Choosing moments to bound the energy of 4-vinylbiphenyl in the extended Hubbard model

The molecule is C₁₄H₁₂, with the SMILES C=Cc1ccc(-c2ccccc2)cc1. Its 14 carbons, numbered in that order, have one π orbital each, and the 15 bonds are 1–2–…–12, 13–14, 3–14, 6–13 and 7–12. The Hamiltonian is H = −t Σ hᵢⱼ + U Σ nᵢ↑nᵢ↓ + V Σ (nᵢ − 1)(nⱼ − 1), where hᵢⱼ = Σσ (c†ᵢσ cⱼσ + h.c.) hops along a bond. Here t = 1, U = 4 and V = 1.5 on the bonds, so energies are in units of t.

E₀ is the lowest energy of this finite lattice model with 14 π electrons. Which of 11 families of constraints raise a lower bound on it most?

Bounds are rounded outwards (lower ones down, upper ones up), and in the table of candidates, shares between 1.5% and 2% are rounded down. Unless stated otherwise, gaps and percentages come from the printed numbers.

The Hückel levels are ±2.3073, ±2, ±1.5356, ±1 (three times) and ±0.5645, so 14 free electrons close a shell below a gap of 1.1290, at a total of −18.81. With the interaction, the best determinant found, which breaks spin symmetry with |n↑ − n↓| up to 0.68, gives E₀ ≤ −9.724, and a matrix-product state of bond dimension 200 gives E₀ ≤ −11.394. Their difference, 1.670, serves as the correlation energy.

A ground state makes the matrix ⟨A†B⟩ positive semidefinite for A, B in any list of operators, and has ⟨A†(Σnᵢ − 14)⟩ = 0, so the least ⟨H⟩ under these conditions is a lower bound. The first list has 1, cᵢσ, nᵢ, nᵢ↑nᵢ↓, cᵢ↑cᵢ↓, the spins Sᵢ and their adjoints. Averaging over spin rotations, particle–hole conjugation and the four permutations of the atoms that preserve H leaves 241 unknown moments, and the bound is −18.815, which up to rounding is no better than dropping the interaction. No state has the optimal moments found. They make atom 2 empty, single and double with probabilities p₀ = 0.000, p₁ = 1.000 and p₂ = 0.000, for which Cauchy–Schwarz limits √(⟨h₁₂⟩² + ⟨h₂₃⟩²) to √(8p₁)(√p₀ + √p₂) = 0.00, yet they have √(1.814² + 0.824²) = 1.99.

At atom 3 the equations of motion are
  [c₃↑, H] = −c₂↑ − c₄↑ − c₁₄↑ + 4n₃↓c₃↑ + φc₃↑,
  [n₃↓c₃↑, H] = 4n₃↓c₃↑ + φn₃↓c₃↑ − (n₃↓c₂↑ − S⁻₃c₂↓ + c†₂↓c₃↑c₃↓) − (n₃↓c₄↑ − S⁻₃c₄↓ + c†₄↓c₃↑c₃↓) − (n₃↓c₁₄↑ − S⁻₃c₁₄↓ + c†₁₄↓c₃↑c₃↓),
where φ = 1.5(n₂ − 1) + 1.5(n₄ − 1) + 1.5(n₁₄ − 1) is the potential of the other atoms.
They suggest some of these 11 candidates, each taken together with adjoints, spin-rotated images and i ↔ j:
- Hubbard operators: nᵢ↓cᵢ↑ on the 14 atoms
- spin-flip hops: c†ᵢ↑cⱼ↓ on the 15 bonds
- triplet pairs: cᵢ↑cⱼ↑ on the 15 bonds
- spin-dressed electrons: Sᶻᵢcⱼ↑ + S⁻ᵢcⱼ↓ on the 15 bonds
- charge-dressed electrons: nᵢcⱼ↑ on the 15 bonds
- pair-dressed holes: c†ⱼ↓cᵢ↑cᵢ↓ on the 15 bonds
- electron triples: cᵢ↑cᵢ↓cⱼ↑ on the 15 bonds
- assisted hops: Σσ (nᵢ,−σ − ½)c†ᵢσ cⱼσ on the 15 bonds
- distant charge dressings: nᵢcₖ↑ on the 19 pairs i, k two bonds apart
- distant hops: c†ᵢσ cₖσ′ on the 19 pairs i, k two bonds apart
- three-site density matrices: ρ ⪰ 0 on the 19 connected triples

Each round tries every candidate left. The table gives the share of the remaining gap that it closes, and the best is kept. A row ends when its family is kept. We stop after six rounds. Figures for sets whose bounds aren't printed use unrounded values.

candidate | round 1 | round 2 | round 3 | round 4 | round 5 | round 6
Hubbard operators | 32% | 18% | 11% | 47%
spin-flip hops | 4% | 7% | 0% | 0% | 0% | 0%
triplet pairs | 0% | 4% | <0.1% | 0% | 0% | 0%
spin-dressed electrons | 0% | 31%
charge-dressed electrons | 42% | 17% | 30%
pair-dressed holes | 18% | 13% | 1.7% | 12% | 24% | 33%
electron triples | 0% | 10% | 5% | 6% | 0% | 0%
assisted hops | 18% | 11% | 10% | 9% | 1% | 1%
distant charge dressings | 0% | 1% | 14% | 33% | 29%
distant hops | 0% | 4% | 0.1% | 0% | 0% | 0.1%
three-site density matrices | 65%

round | added | moments | largest block | seconds for the kept set | E₀ ≥ | gap/correlation energy
1 | three-site density matrices | 630 | 11 | 1.1 | −13.972 | 154%
2 | spin-dressed electrons | 764 | 28 | 1.3 | −13.173 | 107%
3 | charge-dressed electrons | 1038 | 46 | 2.5 | −12.642 | 75%
4 | Hubbard operators | 1208 | 56 | 3.1 | −12.052 | 39%
5 | distant charge dressings | 1820 | 76 | 6.9 | −11.860 | 28%
6 | pair-dressed holes | 2448 | 94 | 13 | −11.707 | 19%

The spin-dressed electrons work together with the three-site density matrices: they raise the bound by under 0.001 in round 1, but by 0.799 in round 2. Once the three-site density matrices are in, the gain from charge-dressed electrons falls from 3.141 to 0.430. Leaving one family out of the final set multiplies its gap by 1.11 (three-site density matrices), 1.51 (spin-dressed electrons), 3.5 (charge-dressed electrons), 2.1 (Hubbard operators), 1.61 (distant charge dressings) and 1.49 (pair-dressed holes).

Here are some uncertified moments of the optima found, beside the symmetry-averaged trial state's.

moment | round 1 | round 2 | round 6 | trial state
⟨n₁↑n₁↓⟩ | 0.112 | 0.120 | 0.119 | 0.123
⟨n₂↑n₂↓⟩ | 0.161 | 0.170 | 0.146 | 0.144
⟨n₃↑n₃↓⟩ | 0.131 | 0.183 | 0.182 | 0.186
⟨n₄↑n₄↓⟩ | 0.139 | 0.190 | 0.163 | 0.170
⟨n₅↑n₅↓⟩ | 0.137 | 0.198 | 0.164 | 0.172
⟨n₆↑n₆↓⟩ | 0.127 | 0.198 | 0.187 | 0.187
⟨n₇↑n₇↓⟩ | 0.129 | 0.202 | 0.189 | 0.187
⟨h₁₂⟩ | 1.422 | 1.482 | 1.555 | 1.612
⟨h₂₃⟩ | 1.040 | 0.953 | 0.713 | 0.641
⟨h₃₄⟩ | 1.193 | 1.137 | 1.099 | 1.134
⟨h₄₅⟩ | 1.234 | 1.259 | 1.235 | 1.243
⟨h₅₆⟩ | 1.183 | 1.152 | 1.095 | 1.141
⟨h₆₇⟩ | 1.021 | 0.920 | 0.723 | 0.606
⟨h₇₈⟩ | 1.193 | 1.160 | 1.106 | 1.151
⟨S₁·S₂⟩ | −0.409 | −0.433 | −0.481 | −0.503
⟨S₂·S₃⟩ | −0.208 | −0.136 | −0.120 | −0.084
⟨S₃·S₄⟩ | −0.325 | −0.197 | −0.236 | −0.229
⟨S₄·S₅⟩ | −0.319 | −0.276 | −0.292 | −0.275
⟨S₅·S₆⟩ | −0.327 | −0.187 | −0.229 | −0.229
⟨S₆·S₇⟩ | −0.278 | −0.086 | −0.101 | −0.063

With the multipliers checked in interval arithmetic, the families kept give −11.707 ≤ E₀ ≤ −11.394. For other values of V, here is the bracket with the first list and Hubbard operators, and the share of it that one more family closes.

V | 0 | 0.5 | 1 | 2 | 4
E₀ ≤ | −8.736 | −9.450 | −10.306 | −13.000 | −35.233
E₀ ≥ | −9.949 | −11.578 | −13.691 | −20.060 | −41.268
spin-flip hops | 0% | 0% | 0% | 0% | 0%
triplet pairs | 0% | 0% | 0% | 0% | 0%
spin-dressed electrons | 52% | 22% | 7% | 0.5% | 4%
charge-dressed electrons | 21% | 57% | 72% | 78% | 81%
pair-dressed holes | 7% | 3% | 1% | 0.2% | 3%
electron triples | 0% | 4% | 4% | 3% | 4%
assisted hops | 0% | 0.2% | 0.3% | 1% | 0.4%
distant charge dressings | 3% | 33% | 48% | 65% | 83%
distant hops | 0% | <0.1% | 0.1% | 0.3% | 0.4%
three-site density matrices | 21% | 47% | 55% | 58% | 80%